A spin glass with local fields on the kagome lattice, repeating every 12 sites

The infinite kagome lattice consists of the integer points (x, y) with x and y not both even, with metric R² = x² + xy + y². Spins σ = ±1 have H = −Σ J σσ′ − Σ η σ, with bonds on the pairs at R² = 1. The couplings have periods (4,0) and (0,4). A cell's sites are a (1,0), b (3,0), c (0,1), d (1,1), e (2,1), f (3,1), g (1,2), h (3,2), i (0,3), j (1,3), k (2,3), l (3,3). Two letters name a bond, which may cross into the next cell. Unless listed, J = 1 and η = 0.

Sample 1: J = −1 on ak, bi, il; η = −1 on a, e, i; η = −2 on f; η = 2 on c, h, j.
Sample 2: J = −1 on ak, bl, gj; η = 1 on k; η = −2 on l; η = 2 on e, f.
Sample 3: J = −1 on hl; η = 1 on j, l; η = −2 on c, h.
Sample 4: J = −1 on bf, cf; η = −1 on c; η = 1 on i; η = −2 on a.

Bound each sample's ground-state energy per cell, E₀, over all configurations of the infinite lattice.

Per cell, E = −S + 2W, where S is the sum of the strengths |J| and |η|, and W is that sum over the broken (positive) terms. A loop with a negative product of J, or a path [a…b] with a negative product of J and its two end fields, must break one of these terms. If such loops and paths are weighted so that those through each term add to at most its strength, their total weight is at most W. Those tried here repeat no letter, paths have at most 6 terms, and loops must close in the infinite lattice.

Sample 1 has S = 35. Its shortest candidates have 3 terms ([ac], [aj], [cf], [fh], [ij], ajk), and the best weights give W ≥ 5. Breaking ak, cf, fh, ij, a in every cell (a single letter is a field) would pay for these, but gives [cde] no break. Allowing up to 4, 5, 6 terms (17, 51, 148 candidates) gives 6, 13/2, 7.
The certificate puts weight 1 on ajk, [ac], [cf], [fh], [ij], [egj], cdgilh. So E₀ ≥ −35 + 2·7 = −21.
Setting σ = −1 only on i breaks ak, gi, ij, a, e, f, so W = 7 and E₀ = −21. The shortest loops and paths proved 71% of W. A ground state can break terms with spare strength only at zero density, and here these are ad, be, bf, bi, bl, de, ef, hk, kl, h.

Sample 2 has S = 31. Its shortest candidates have 3 terms ([kl], ajk, bil, gij), and the best weights give W ≥ 4. Breaking aj, bi, gi, kl in every cell would pay for these, but gives [fhl] no break. Allowing up to 4 terms (6 candidates) gives 5.
The certificate puts weight 1 on ajk, bil, gij, [kl], [fhl]. So E₀ ≥ −31 + 2·5 = −21.
Setting σ = +1 on the whole cell breaks ak, bl, gj, l, so W = 5 and E₀ = −21. The shortest loops and paths proved 80% of W. Strength is spare on ac, ad, be, bf, cd, cf, ch, de, dg, ef, eg, hk, e, f.

Sample 3 has S = 30. Its shortest candidate has 3 terms (hkl), and the best weights give W ≥ 1. Breaking hk in every cell would pay for it, but gives [caj] no break. Allowing up to 4, 5 terms (4, 15 candidates) gives 2, 3.
The certificate puts weight 1 on hkl, [caj], [hfbl]. So E₀ ≥ −30 + 2·3 = −24.
Setting σ = −1 on the whole cell breaks hl, j, l, so W = 3 and E₀ = −24. The shortest loops and paths proved 33% of W. Strength is spare on ad, ak, be, bi, cd, cf, ch, de, dg, ef, eg, gi, gj, ij, il, jk, c, h.

Sample 4 has S = 28. Its shortest candidates have 3 terms (bef, cfh), and the best weights give W ≥ 2. Breaking be, cf in every cell would pay for these, but gives [aji] no break. Allowing up to 4 terms (3 candidates) gives 3.
The certificate puts weight 1 on bef, cfh, [aji]. So E₀ ≥ −28 + 2·3 = −22.
Setting σ = −1 on the whole cell breaks bf, cf, i, so W = 3 and E₀ = −22. The shortest loops and paths proved 67% of W. Strength is spare on ac, ad, ak, bi, bl, cd, de, dg, eg, gi, gj, hk, hl, il, jk, kl, a, c.

All this took 0.08 s.